A moment bootstrap for the Hubbard model on the dimerized chain at n = 1

Spin-½ electrons move on an infinite one-dimensional lattice with sites A and B in each cell. Each cell's bonds, with the far end's cell offset in brackets, are of two types:
  α (strong): A–B, with t = 1
  β (weak): B–A(1), with t = 0.7
Each site has two bonds.

  H = −Σ_bonds t T_ij + Σ_sites (U/2) q_i²,

with T_ij = Σ_σ (c†_iσ c_jσ + h.c.) and q_i = n_i − 1. Here U = 2. There is n = 1 electron per site, and e is the ground-state energy per site. Which families of operators raise the lower bound on e most?

Bounds on e are rounded outwards (lower ones down, upper ones up). Gaps and percentages come from the rounded bounds.

For any operators O_a, the matrix ⟨O_a† O_b⟩ is positive semidefinite. The expectation values (moments) of a ground state averaged over the symmetries of H, particle–hole included, obey this. So the least energy of all symmetric moments that do, and that have the given density, is a lower bound, which a sum of squares certifies. Sites are named by position, so B1 is site B of cell 1. The equation of motion
  [c↑(A1), H] = −0.7 c↑(B0) + 2(n↓(A1) − ½) c↑(A1) − c↑(B1)
suggests which O to try.

Positive density matrices on single bonds, kept throughout, give e ≥ −1.27201. At that optimum the amplitudes g = ⟨c†_i↑ c_j↑⟩ around a site have Σg² = 2 × 0.4797² ≈ 0.460, above Pauli's limit ⟨n↑⟩(1 − ⟨n↑⟩) = 0.500 × 0.500 ≈ 0.250. Operators are taken from windows: those of radius 0 to 9, counted in bonds, around the sites A0 B0 A1 B1 A2 hold 5, 7, 9, 11, …, 21 and 23 sites. Taking as O every c_i and c†_i in the largest window gives −0.97019. That optimum has Σg² = 2 × 0.319² ≈ 0.204. The site is empty, spin up, spin down or doubly occupied with probabilities 0.0576, 0.4424, 0.4424 and 0.0576, for which Cauchy–Schwarz allows 0.4424(√0.0576 + √0.0576)² ≈ 0.102, so no state has these moments. Adding b_iσ = (2n_i,−σ − 1)c_iσ gives −0.75386. With windows of radius 0, 1, 2, 3, 5, 8 and 9 this bound is −0.77054, −0.75916, −0.75574, −0.75457, −0.75397, −0.75387 and −0.75386.

Upper bounds come from trial states. Uncorrelated sites, filled at random so as to minimize just the on-site terms, have energy 0. A Hartree–Fock state (local spins up to 0.18, hardly any net spin) gives e ≤ −0.63167. Matrix-product states of bond dimension 16 and 40 give e ≤ −0.71881 and −0.71947. A gap is the distance from a lower bound to −0.71947, relative to the energy 0.71947 gained over the uncorrelated sites.

Each round now tries every remaining family and keeps the best. One-site operators fill the window of radius 7, and the others that of radius 6, which has 16 bonds. Here a pair i, j is a bond; a triple i, j, k is any three connected sites; l is two bonds from i; S is the spin. Adjoints and all spin components are included. The 4-site ρ is the density matrix of the sites A0 B0 A1 B1. A ground state also has ⟨[H, O]⟩ = 0, which is tried for number-conserving O of low degree whose equation needs no new moments. Trials above a size limit were skipped. Each entry is the rise of the rounded lower bound, in percent of the distance 0.03439 from −0.75386 to the upper bound, and 0 stands for anything under 0.05.
family | new moments at first | round 1 | round 2 | round 3 | round 4 | round 5
{n_i, n_i², S_i, c†_i c_j} | 194 | 0 | 0 | 4.9 | 0 | not tried
{c_i c_i, c_i c_j} | 69 | 0 | 0 | 3.3 | 0.1 | not tried
q_i c_j | 116 | 18.5 | 2.0 | 9.3 | kept | kept
S_i c_j | 158 | 63.7 | kept | kept | kept | kept
c†_i c_j c_j | 115 | 11.5 | 1.4 | 5.5 | not tried | not tried
q_i q_j | 23 | 0 | 0 | 0 | 0 | 0
S_i b_j | 158 | 26.3 | 11.1 | 7.7 | not tried | not tried
q_i b_j | 116 | 12.6 | 0.4 | 5.8 | not tried | not tried
c†_i c_j c_k | 558 | 17.7 | 15.2 | kept | kept | kept
c_i c_j c_k | 60 | 0 | 0 | 4.2 | 0 | not tried
c†_i c_l | 86 | 0 | 0 | 0 | 0 | not tried
c_i c_l | 44 | 0 | 0 | 0 | 0 | not tried
4-site ρ | 264 | 38.4 | 2.2 | 8.1 | 0.9 | kept
⟨[H, O]⟩ = 0 | 0 | 0 | 1.0 | 0.8 | 0.6 | 0.5
Once c†_i c_j c_k is in, the gain from q_i c_j grows from 2.0% to 9.3%. Once c†_i c_j c_k is in, the gain from 4-site ρ grows from 2.2% to 8.1%. Most of what 4-site ρ offered in round 1 is also supplied by S_i c_j. Most of what q_i c_j offered in round 1 is also supplied by S_i c_j.

In the ladder each row adds to those above it. The last columns are some uncertified means at one optimum. Sums and limits use their unrounded values.
added | moments | largest matrix | seconds for this solve alone | lower bound | gap | q_i² | T_ij on α | T_ij on β | S_i·S_j on α | S_i·S_j on β | Σg² | its Cauchy–Schwarz limit
bonds only | 13 | 4 | <0.1 | −1.27201 | 77% | 0.359 | 1.919 | 1.919 | −0.481 | −0.481 | 0.460 | 0.230
c_i | 33 | 23 | <0.1 | −0.97019 | 35% | 0.115 | 1.277 | 1.277 | −0.664 | −0.664 | 0.204 | 0.102
b_i | 75 | 46 | <0.1 | −0.75386 | 4.8% | 0.272 | 1.491 | 0.800 | −0.486 | −0.325 | 0.179 | 0.198
S_i c_j | 233 | 78 | 0.1 | −0.73195 | 1.7% | 0.303 | 1.562 | 0.725 | −0.411 | −0.119 | 0.185 | 0.211
c†_i c_j c_k | 1031 | 168 | 3 | −0.72671 | 1.0% | 0.307 | 1.572 | 0.708 | −0.413 | −0.106 | 0.186 | 0.213
q_i c_j | 1357 | 200 | 5 | −0.72350 | 0.56% | 0.310 | 1.592 | 0.677 | −0.424 | −0.096 | 0.187 | 0.214
4-site ρ | 1574 | 200 | 9 | −0.72319 | 0.52% | 0.310 | 1.594 | 0.676 | −0.424 | −0.095 | 0.187 | 0.214
⟨[H, O]⟩ = 0 | 1574 | 200 | 7 | −0.72302 | 0.49% | 0.311 | 1.603 | 0.666 | −0.428 | −0.091 | 0.188 | 0.214
A spin with two neighbours has Σ_j S_i·S_j ≥ −1. In the row 'b_i', a site holds a spin with probability 0.728, which allows −0.728, yet the sum is −0.811. The later rows respect this to 0.01.

From the bound −0.72302 after round 5, leaving out c_i costs 0.01387; c†_i c_j c_k costs 0.00435; S_i c_j costs 0.00371; b_i costs 0.00337; q_i c_j costs 0.00054; 4-site ρ costs 0.00028; ⟨[H, O]⟩ = 0 costs 0.00017.

The gap 0.00355 of the best bound splits among the terms of H by the difference of their uncertified means:
term | coefficient per site | mean in the bound | in the best trial state | part of the gap
q_i² | 1 | 0.31134 | 0.31523 | 0.0039
T_ij on α bonds | −0.5 | 1.60270 | 1.63437 | −0.0158
T_ij on β bonds | −0.35 | 0.66574 | 0.62147 | 0.0155

Result: −0.72302 ≤ e ≤ −0.71947, a gap of 0.49%. The best mean-field energy found, −0.63167, is too high by 0.08780 to 0.09135.